Sturmian bounds for He₂H⁴⁺ as a bent triatomic

Nuclei 1–3, of charges 2, 1, 2, are fixed in the xy plane with R₁₂ = 2, R₂₃ = 3 and an angle of 90° at 2, which the x axis bisects. An electron in ℝ³, at distances r₁, r₂, r₃ from them, has H = −½Δ − 2/r₁ − 1/r₂ − 2/r₃ in atomic units. We enclose its ground energy E.

Bounds are rounded outwards (lower ones down, upper ones up), and the ratios Mv/v up for E's lower bound and down for its upper one. Gaps and percentages of −E come from the printed bounds.

The point group is Cs, and no two sites are equivalent. The table gives the distances Rᵢⱼ, the potential of the other charges Zⱼ, and ⟨H⟩ (rounded up) in each nucleus's own 1s orbital. Distances, overlaps and matrices are shown rounded, but used unrounded.
site | to 1 | to 2 | to 3 | Σ Zⱼ/Rᵢⱼ | 1s energy
1 | 0 | 2 | 3.61 | 1.05 | −3.05
2 | 2 | 0 | 3 | 1.67 | −2.10
3 | 3.61 | 3 | 0 | 0.888 | −2.88
Site 1 gives E ≤ −3.05, and merging all 5 units of charge gives E ≥ −12.5.

In the inner product of −½Δ + k²/2, k/rᵢ = Σₙ Pᵢₙ/n, where Pᵢₙ projects on the n² Sturmians of shell n about site i (hydrogen orbitals, all with exponent k). So H ≥ −k²/2 exactly when K = Σ ZᵢPᵢₙ/n is at most k (Birman–Schwinger). Past shell N, replacing 1/n by 1/(N+1) raises K and gives a lower bound on E, while replacing it by 0 gives an upper bound. As Σₙ Pᵢₙ = 1, either leaves a finite matrix.

For N = 1, K ≤ 2.5 + ½Σ ZᵢPᵢ₁, and that sum's nonzero eigenvalues are those of Mᵢⱼ = S(Rᵢⱼ)Zⱼ, with the overlap S(R) = (1+kR)e^(−kR). For a positive v, the top one lies between the least and greatest (Mv)ᵢ/vᵢ (Collatz–Wielandt). At k = 3.55, S(2) = 0.0067 and the rest are under 0.0005. With v = 1 the greatest ratio is 2.007. So K ≤ 2.5 + 2.007/2 ≤ 3.55, and E ≥ −6.30125.
For the upper bound, K ≥ Σ ZᵢPᵢ₁. At k = 2, S(2) = 0.092, S(3) = 0.017 and S(3.61) = 0.0061. Here are M and a v:
M | 1 | 2 | 3 | v | Mv/v
1 | 2 | 0.092 | 0.012 | 1 | 2.012
2 | 0.183 | 1 | 0.035 | 0 | –
3 | 0.012 | 0.017 | 2 | 1 | 2.012
So K reaches 2.012 ≥ 2, and E ≤ −2.

More shells, with k tuned, give these bounds in interval arithmetic. Only functions invariant under Cs are needed, as the ground state is positive.
N | functions | tail 5/(N+1) | lower | upper | gap/(−E) | time
1 | 3 | 5/2 | −6.13 | −2.04 | 134% | 20 ms
2 | 12 | 5/3 | −4.51 | −2.17 | 77% | 10 ms
3 | 30 | 5/4 | −3.83 | −2.40 | 47% | 20 ms
4 | 60 | 1 | −3.50 | −2.60 | 29% | 20 ms
6 | 168 | 5/7 | −3.23 | −2.88 | 11% | 40 ms
8 | 360 | 5/9 | −3.16 | −2.97 | 6.2% | 0.1 s
12 | 1092 | 5/13 | −3.106 | −3.042 | 2.1% | 1.3 s
14 | 1680 | 1/3 | −3.098 | −3.054 | 1.4% | 4.5 s
From N = 8 to 14 the gap falls like N^−2.6. The upper bound passes site 1's −3.05 by N = 14. An uncertified Ritz calculation in 183 Gaussians gives −3.080.

A cut only misprices the weight beyond it. Here, uncertified, are the N = 14 trial state's weights ⟨Pᵢₙ⟩ in percent, the Gaussians' ⟨1/rᵢ⟩ = −∂E/∂Zᵢ, and the same derivative of the N = 2 lower bound.
site | n=1 | 2 | 3 | 4 | 5 | 6 | 7 | 8 | n>8 | ⟨1/rᵢ⟩ | at N=2
1 | 90.9 | 6.9 | 0.9 | 0.3 | 0.2 | 0.2 | 0.2 | 0.1 | 0.3 | 1.92 | 2.90
2 | 2.5 | 10.1 | 25.6 | 25.8 | 11.1 | 7.1 | 3.7 | 2.9 | 11.2 | 0.542 | 1.00
3 | 1.1 | 0.4 | 1.5 | 6.6 | 16.8 | 20.9 | 12.8 | 8.0 | 31.9 | 0.304 | 1.07
So ⟨−½Δ⟩ ≈ −3.080 + 2×1.92 + 0.542 + 2×0.304 ≈ 1.9. Cutting only some sites from 8 shells to 2 drops the lower bound from −3.152 to −4.093 for {3} (31% of −E), −3.944 for {1} (26%) and −3.407 for {2} (8.3%).

Changing the charge of {3}, at N = 8:
charge | E
0.5 | [−2.681, −2.609]
1 | [−2.84, −2.72]
1.5 | [−3.00, −2.85]
2 | [−3.16, −2.97]
2.5 | [−4.19, −3.79]
3 | [−5.66, −5.03]
E is concave in it, with slope −⟨1/r₃⟩. So the chords from 2 to 0.5 and 2.5 prove 0.19 ≤ ⟨1/r₃⟩ ≤ 2.44.